A lower bound worked in full for H₂CCHCHPH with C2–C3 at 2.4 Å, (4e, 4o)

The model geometry is planar Cs, with these bond lengths in Å: C1–C2 1.33; C2–C3 1.43; C3–P 1.68; C1–H1 1.08; C1–H2 1.08; C2–H3 1.08; C3–H4 1.08; P–H5 1.41. Angles: C3–C2–C1 124°, P–C3–C2 127°, H3–C2–C1 120°, H1–C1–C2 122°, H2–C1–C2 121°, H4–C3–C2 116°, H5–P–C3 97°. Dihedrals: P–C3–C2–C1 180°, C3–C2–C1–H1 180°, H5–P–C3–C2 0°. From there C2–C3 is set to 2.4 Å, the pieces moving rigidly. H is the Coulomb Hamiltonian of 4 electrons in the 4 natural orbitals of a ¹A′ CASSCF/6-31G solution, with 17 inner orbitals (15 a′, 2 a″) kept full.

Orbitals (Cs labels; main atomic weights):
1 (a″): π(C3–P); P 3p 53%, C3 2p 47%
2 (a′): σ(C2–C3); C3 2p 39%, C2 2p 38%
3 (a′): σ*(C2–C3); C2 2p 37%, C3 2p 35%
4 (a″): π*(C3–P); C3 2p 53%, P 3p 47%

With E_pq = Σ_σ a†_pσ a_qσ, and leaving out the constant energy of the nuclei and inner orbitals, H = Σ h_pq E_pq + ½ Σ (pq|rs)(E_pq E_rs − δ_qr E_ps). The integrals below, rounded to whole millihartrees (mEh), define this finite model, whose lower bounds say nothing about the continuum. Those not related to them by permutation symmetry are zero.
h₁₁ = −1296, h₂₂ = −1422, h₃₃ = −1218, h₄₄ = −1134, h₁₄ = 199, h₂₃ = −180
(11|11) = 380, (22|22) = 463, (33|33) = 486, (44|44) = 408, (11|22) = 283, (11|33) = 289, (11|44) = 386, (22|33) = 463, (22|44) = 303, (33|44) = 313
(12|12) = 10, (13|13) = 11, (14|14) = 126, (23|23) = 167, (24|24) = 14, (34|34) = 16
(11|14) = −31, (11|23) = 91, (12|13) = 10, (12|24) = −12, (12|34) = −12, (13|24) = −11, (13|34) = −12, (14|22) = −93, (14|23) = −48, (14|33) = −98, (14|44) = −51, (22|23) = 5, (23|33) = −1, (23|44) = 106, (24|34) = 15

Enclose its lowest singlet energy E by a trial state and a certificate short enough to check.

Energy bounds are rounded outwards (lower ones down, upper ones up), and floors on eigenvalues and the certificate's constant are rounded down. Gaps come from the printed energies.

The determinant Φ with occupations |2200⟩ has E₀ = 2h₁₁ + 2h₂₂ + (11|11) + (22|22) + 4(11|22) − 2(12|12) = −3481. These orthogonal functions have its spin:
E₃₂²Φ/2, with coupling to Φ (23|23) = 167, lies −2h₂₂ + 2h₃₃ − (22|22) + (33|33) − 4(11|22) + 4(11|33) + 2(12|12) − 2(13|13) = 453 above it
E₄₁²Φ/2, with coupling to Φ (14|14) = 126, lies −2h₁₁ + 2h₄₄ − (11|11) + (44|44) − 4(11|22) + 4(22|44) + 2(12|12) − 2(24|24) = 424 above it
E₃₁²E₄₂²Φ/4, with coupling to Φ 0
E₃₂E₄₁Φ, with squared norm 4 and coupling to Φ −2(13|24) + 4(14|23) = −170
On Φ and these, H − E₀ has the lower triangle [0; 167, 453; 126, 0, 424; 0, 126, 167, 891; −170, −168, −168, −170, 2862]. The coefficients 1, −0.32, −0.27, 0.09, 0.03 give E ≤ −3481 − 108.3749/1.187 ≤ −3572.30. Full CI, which is numerically exact, gives E ≤ −3575.874, so the correlation energy E₀ − E is 94.874 mEh.

On 4 electrons, H is a sum over pairs of K = (h + h′)/3 + v, where h and h′ act on the pair's two electrons and v is their repulsion. A singlet has on average 3 singlet and 3 triplet pairs. Each costs at least K's lowest eigenvalue for its spin (the D condition). The normalized pair 11 has 2×(−1296)/3 + 380 = −484.0, and 12 has (−1296 − 1422)/3 + 283 ± 10. Here are K's blocks, as rounded lower triangles, each with a floor on its eigenvalues that was proved by exact elimination.
Singlet 11, 14, 22, 23, 33, 44: [−484.0; 50.0, −298.0; 10.0, −17.0, −485.0; 14.1, −23.0, −77.8, −250.0; 11.0, −17.0, 167.0, −86.3, −326.0; 126.0, 21.7, 14.0, 21.2, 16.0, −348.0] ≥ −592.2
Singlet 12, 13, 24, 34: [−613.0; 41.0, −538.0; −38.7, −60.0, −535.0; −59.0, −43.7, 61.0, −455.0] ≥ −640.4
Triplet 12, 13, 24, 34: [−633.0; 21.0, −560.0; 14.7, 36.0, −563.0; 37.0, 19.7, 31.0, −487.0] ≥ −645.0
Triplet 14, 23: [−550.0; −1.0, −584.0] ≥ −584.1
So E ≥ −3×640.4 − 3×645.0 = −3856.2, a gap of 295% of the correlation energy.

Holes give the Q condition. The full shell has the Fock elements F₁₁ = −1296 + 380 + 2×283 − 10 + 2×289 − 11 + 2×386 − 126 = 853, F₂₂ = −1422 + 463 + 2×283 − 10 + 2×463 − 167 + 2×303 − 14 = 948, F₃₃ = −1218 + 486 + 2×289 − 11 + 2×463 − 167 + 2×313 − 16 = 1204, F₄₄ = −1134 + 408 + 2×386 − 126 + 2×303 − 14 + 2×313 − 16 = 1122, F₁₄ = −241 and F₂₃ = 193, and the energy tr(h + F) = −943. Its 4 holes have −F for h and the same repulsion, and form 3 singlet and 3 triplet pairs.
Singlet 11, 14, 22, 23, 33, 44: [−188.7; 69.8, −146.3; 10.0, −17.0, −169.0; 14.1, −23.0, −83.9, −87.3; 11.0, −17.0, 167.0, −92.4, −316.7; 126.0, 41.5, 14.0, 21.2, 16.0, −340.0] ≥ −430.9
Singlet 12, 13, 24, 34: [−307.3; 36.7, −385.7; −24.7, −60.0, −373.0; −59.0, −29.7, 56.7, −446.3] ≥ −487.6
Triplet 12, 13, 24, 34: [−327.3; 16.7, −407.7; 0.7, 36.0, −401.0; 37.0, 5.7, 26.7, −478.3] ≥ −495.0
Triplet 14, 23: [−398.3; −1.0, −421.3] ≥ −421.4
So E ≥ −943 − 3×487.6 − 3×495.0 = −3890.8, a gap of 332%.

Subtracting squares first does better. Let γ_pq = ⟨E_pq⟩ and Γ_pq,rs = Σ_στ ⟨a†_pσ a†_qτ a_sτ a_rσ⟩ = Γ_qp,sr = Γ_rs,pq in a real state, so that ⟨H⟩ = Σ h_pq γ_pq + ½ Σ (pr|qs) Γ_pq,rs. ‖B‖² is ⟨B†B⟩ summed over any spin components, P†_pq = a†_p↑a†_q↓ + a†_q↑a†_p↓ (one term if p = q), and σ_pq = a†_p σ a_q with Pauli's matrices.
s₁ = ‖P†₁₁ + 0.44P†₂₃ + 0.28P†₄₄‖² = 1.4656 − γ₁₁ − 0.1936γ₂₂ − 0.1936γ₃₃ − 0.0784γ₄₄ + 0.5Γ₁₁,₁₁ + 0.1936Γ₂₃,₂₃ + 0.1936Γ₂₃,₃₂ + 0.0392Γ₄₄,₄₄ + 0.88Γ₁₁,₂₃ + 0.28Γ₁₁,₄₄ + 0.2464Γ₂₃,₄₄
s₂ = ‖P†₂₂ − 0.62P†₂₃ + 0.3P†₃₃‖² = 1.8588 − 1.3844γ₂₂ − 0.4744γ₃₃ + 1.612γ₂₃ + 0.5Γ₂₂,₂₂ + 0.3844Γ₂₃,₂₃ + 0.3844Γ₂₃,₃₂ + 0.045Γ₃₃,₃₃ − 1.24Γ₂₂,₂₃ + 0.3Γ₂₂,₃₃ − 0.372Γ₂₃,₃₃
s₃ = ‖E₁₄ − 0.84E₂₃ − 0.38E₃₂ + 0.36E₄₁‖² = 0.1296γ₁₁ + 0.1444γ₂₂ + 0.7056γ₃₃ + γ₄₄ + 1.1296Γ₁₄,₄₁ + 0.85Γ₂₃,₃₂ + 0.72Γ₁₁,₄₄ − 1.3648Γ₁₂,₄₃ − 1.9536Γ₁₃,₄₂ + 0.6384Γ₂₂,₃₃
s₄ = ‖P†₁₁ + 0.45P†₁₄ + 0.26P†₄₄‖² = 1.4726 − 1.2025γ₁₁ − 0.2701γ₄₄ − 1.134γ₁₄ + 0.5Γ₁₁,₁₁ + 0.2025Γ₁₄,₁₄ + 0.2025Γ₁₄,₄₁ + 0.0338Γ₄₄,₄₄ + 0.9Γ₁₁,₁₄ + 0.26Γ₁₁,₄₄ + 0.234Γ₁₄,₄₄
s₅ = ‖σ₁₄ + 0.81σ₂₂ − 0.28σ₄₁‖² = 0.2352γ₁₁ + 1.9683γ₂₂ + 3γ₄₄ − 2.1568Γ₁₄,₁₄ − 1.0784Γ₁₄,₄₁ − 1.9683Γ₂₂,₂₂ + 1.68Γ₁₁,₄₄ − 2.3328Γ₁₂,₂₄ − 1.1664Γ₁₂,₄₂
s₆ = ‖E₂₂ + E₃₃ − E₁₁ − 0.98E₄₄‖² = γ₁₁ + γ₂₂ + γ₃₃ + 0.9604γ₄₄ + Γ₁₁,₁₁ − 2Γ₁₂,₁₂ − 2Γ₁₃,₁₃ + 1.96Γ₁₄,₁₄ + Γ₂₂,₂₂ + 2Γ₂₃,₂₃ − 1.96Γ₂₄,₂₄ + Γ₃₃,₃₃ − 1.96Γ₃₄,₃₄ + 0.9604Γ₄₄,₄₄
s₇ = ‖σ₄₄ + 0.85σ₃₃‖² = 2.1675γ₃₃ + 3γ₄₄ − 2.1675Γ₃₃,₃₃ − 1.7Γ₃₄,₃₄ − 3.4Γ₃₄,₄₃ − 3Γ₄₄,₄₄
s₈ = ‖E₄₃ − 0.83E₁₂ − 0.31E₂₁‖² = 0.0961γ₁₁ + 0.6889γ₂₂ + γ₃₃ + 0.785Γ₁₂,₂₁ + Γ₃₄,₄₃ + 0.5146Γ₁₁,₂₂ − 1.66Γ₁₃,₂₄ − 0.62Γ₁₄,₂₃
s₉ = ‖E₂₃ + 0.32E₃₂ − 0.11E₄₁ + 0.07E₄₄‖² = 0.0121γ₁₁ + 0.1024γ₂₂ + γ₃₃ + 0.0049γ₄₄ − 0.0154γ₁₄ + 0.0121Γ₁₄,₄₁ + 1.1024Γ₂₃,₃₂ + 0.0049Γ₄₄,₄₄ − 0.22Γ₁₂,₄₃ − 0.0704Γ₁₃,₄₂ − 0.0154Γ₁₄,₄₄ + 0.64Γ₂₂,₃₃ + 0.1848Γ₂₄,₃₄
s₁₀ = ‖σ₁₁ − 0.81σ₂₃ + 0.26σ₃₂‖² = 3γ₁₁ + 0.2028γ₂₂ + 1.9683γ₃₃ − 3Γ₁₁,₁₁ − 1.4474Γ₂₃,₂₃ − 0.7237Γ₂₃,₃₂ + 1.1Γ₁₂,₁₃ + 2.2Γ₁₂,₃₁ + 1.2636Γ₂₂,₃₃

In ⟨H⟩ − 23s₁ − 91.8s₂ − 43s₃ − 100.7s₄ − 7.4s₅ − 12s₆ − 11s₇ − 8s₈ − 71s₉ − 7s₁₀, these coefficients change:
constant: −1.4656×23 − 1.8588×91.8 − 1.4726×100.7 ≥ −352.64
γ₁₁: −1296 + 23 − 0.1296×43 + 1.2025×100.7 − 0.2352×7.4 − 12 − 0.0961×8 − 0.0121×71 − 3×7 ≈ −1193.85
γ₂₂: −1422 + 0.1936×23 + 1.3844×91.8 − 0.1444×43 − 1.9683×7.4 − 12 − 0.6889×8 − 0.1024×71 − 0.2028×7 ≈ −1337.44
γ₃₃: −1218 + 0.1936×23 + 0.4744×91.8 − 0.7056×43 − 12 − 2.1675×11 − 8 − 71 − 1.9683×7 ≈ −1328.96
γ₄₄: −1134 + 0.0784×23 − 43 + 0.2701×100.7 − 3×7.4 − 0.9604×12 − 3×11 − 0.0049×71 ≈ −1215.07
γ₁₄: 398 + 1.134×100.7 + 0.0154×71 ≈ 513.29
γ₂₃: −360 − 1.612×91.8 ≈ −507.98
Γ₁₁,₁₁: 190 − 0.5×23 − 0.5×100.7 − 12 + 3×7 = 137.15
Γ₁₂,₁₂: 283 + 2×12 = 307
Γ₁₂,₂₁: 10 − 0.785×8 = 3.72
Γ₁₃,₁₃: 289 + 2×12 = 313
Γ₁₄,₁₄: 386 − 0.2025×100.7 + 2.1568×7.4 − 1.96×12 ≈ 358.05
Γ₁₄,₄₁: 126 − 1.1296×43 − 0.2025×100.7 + 1.0784×7.4 − 0.0121×71 ≈ 64.16
Γ₂₂,₂₂: 231.5 − 0.5×91.8 + 1.9683×7.4 − 12 ≈ 188.17
Γ₂₃,₂₃: 463 − 0.1936×23 − 0.3844×91.8 − 2×12 + 1.4474×7 ≈ 409.39
Γ₂₃,₃₂: 167 − 0.1936×23 − 0.3844×91.8 − 0.85×43 − 1.1024×71 + 0.7237×7 ≈ 17.5
Γ₂₄,₂₄: 303 + 1.96×12 = 326.52
Γ₃₃,₃₃: 243 − 0.045×91.8 − 12 + 2.1675×11 ≈ 250.71
Γ₃₄,₃₄: 313 + 1.96×12 + 1.7×11 = 355.22
Γ₃₄,₄₃: 16 + 3.4×11 − 8 = 45.4
Γ₄₄,₄₄: 204 − 0.0392×23 − 0.0338×100.7 − 0.9604×12 + 3×11 − 0.0049×71 ≈ 220.82
Γ₁₁,₁₄: −62 − 0.9×100.7 = −152.63
Γ₁₁,₂₂: 10 − 0.5146×8 ≈ 5.88
Γ₁₁,₂₃: 20 − 0.88×23 = −0.24
Γ₁₁,₄₄: 126 − 0.28×23 − 0.72×43 − 0.26×100.7 − 1.68×7.4 ≈ 49.99
Γ₁₂,₁₃: 182 − 1.1×7 = 174.3
Γ₁₂,₂₄: −24 + 2.3328×7.4 ≈ −6.74
Γ₁₂,₃₁: 20 − 2.2×7 = 4.6
Γ₁₂,₄₂: −186 + 1.1664×7.4 ≈ −177.37
Γ₁₂,₄₃: −96 + 1.3648×43 + 0.22×71 ≈ −21.69
Γ₁₃,₂₄: −24 + 1.66×8 = −10.72
Γ₁₃,₄₂: −96 + 1.9536×43 + 0.0704×71 ≈ −7
Γ₁₄,₂₃: −24 + 0.62×8 = −19.04
Γ₁₄,₄₄: −102 − 0.234×100.7 + 0.0154×71 ≈ −124.47
Γ₂₂,₂₃: 10 + 1.24×91.8 ≈ 123.83
Γ₂₂,₃₃: 167 − 0.3×91.8 − 0.6384×43 − 0.64×71 − 1.2636×7 ≈ 57.72
Γ₂₃,₃₃: −2 + 0.372×91.8 ≈ 32.15
Γ₂₃,₄₄: 30 − 0.2464×23 ≈ 24.33
Γ₂₄,₃₄: 212 − 0.1848×71 ≈ 198.88
Sharing each, unrounded, among its equal moments gives new integrals, and a new K.
Singlet 11, 14, 22, 23, 33, 44: [−521.60; 13.06, −380.77; 5.88, −16.97, −515.29; −0.17, −20.52, −32.17, −461.90; 11.00, −16.97, 57.72, −97.00, −384.55; 49.99, 32.97, 14.00, 17.21, 16.00, −368.40] ≥ −538.39
Singlet 12, 13, 24, 34: [−533.04; 4.79, −516.94; −6.51, −8.86, −510.32; −21.85, −24.45, 29.78, −447.39] ≥ −538.39
Triplet 12, 13, 24, 34: [−540.48; 0.19, −538.94; −0.23, −1.86, −538.32; −0.15, 0.45, −0.22, −538.19] ≥ −540.55
Triplet 14, 23: [−509.08; 1.48, −496.91] ≥ −509.26
So E ≥ −352.64 − 3×538.39 − 3×540.55 = −3589.46, a gap of 14%, and with the short trial state −3589.46 ≤ E ≤ −3572.30.

What each square buys, with the weights optimized afresh each time:
square | E ≥ with those up to it | E ≥ with all but it
s₁ | −3740.9 | −3593.8
s₂ | −3726.2 | −3668.9
s₃ | −3680.8 | −3661.3
s₄ | −3627.9 | −3642.8
s₅ | −3617.7 | −3600.5
s₆ | −3614.2 | −3615.6
s₇ | −3609.2 | −3600.2
s₈ | −3606.7 | −3594.8
s₉ | −3602.4 | −3606.7
s₁₀ | −3587.5 | −3602.4

A semidefinite program over all squares of aa, a†a† and a†a (DQG) certifies −3579.27 (a gap of 3.6%, in 0.02 s). Adding T1 and T2′, the sums of two squares of cubic operators whose three-electron terms cancel, gives −3576.106 (a gap of 0.24%, in 0.04 s).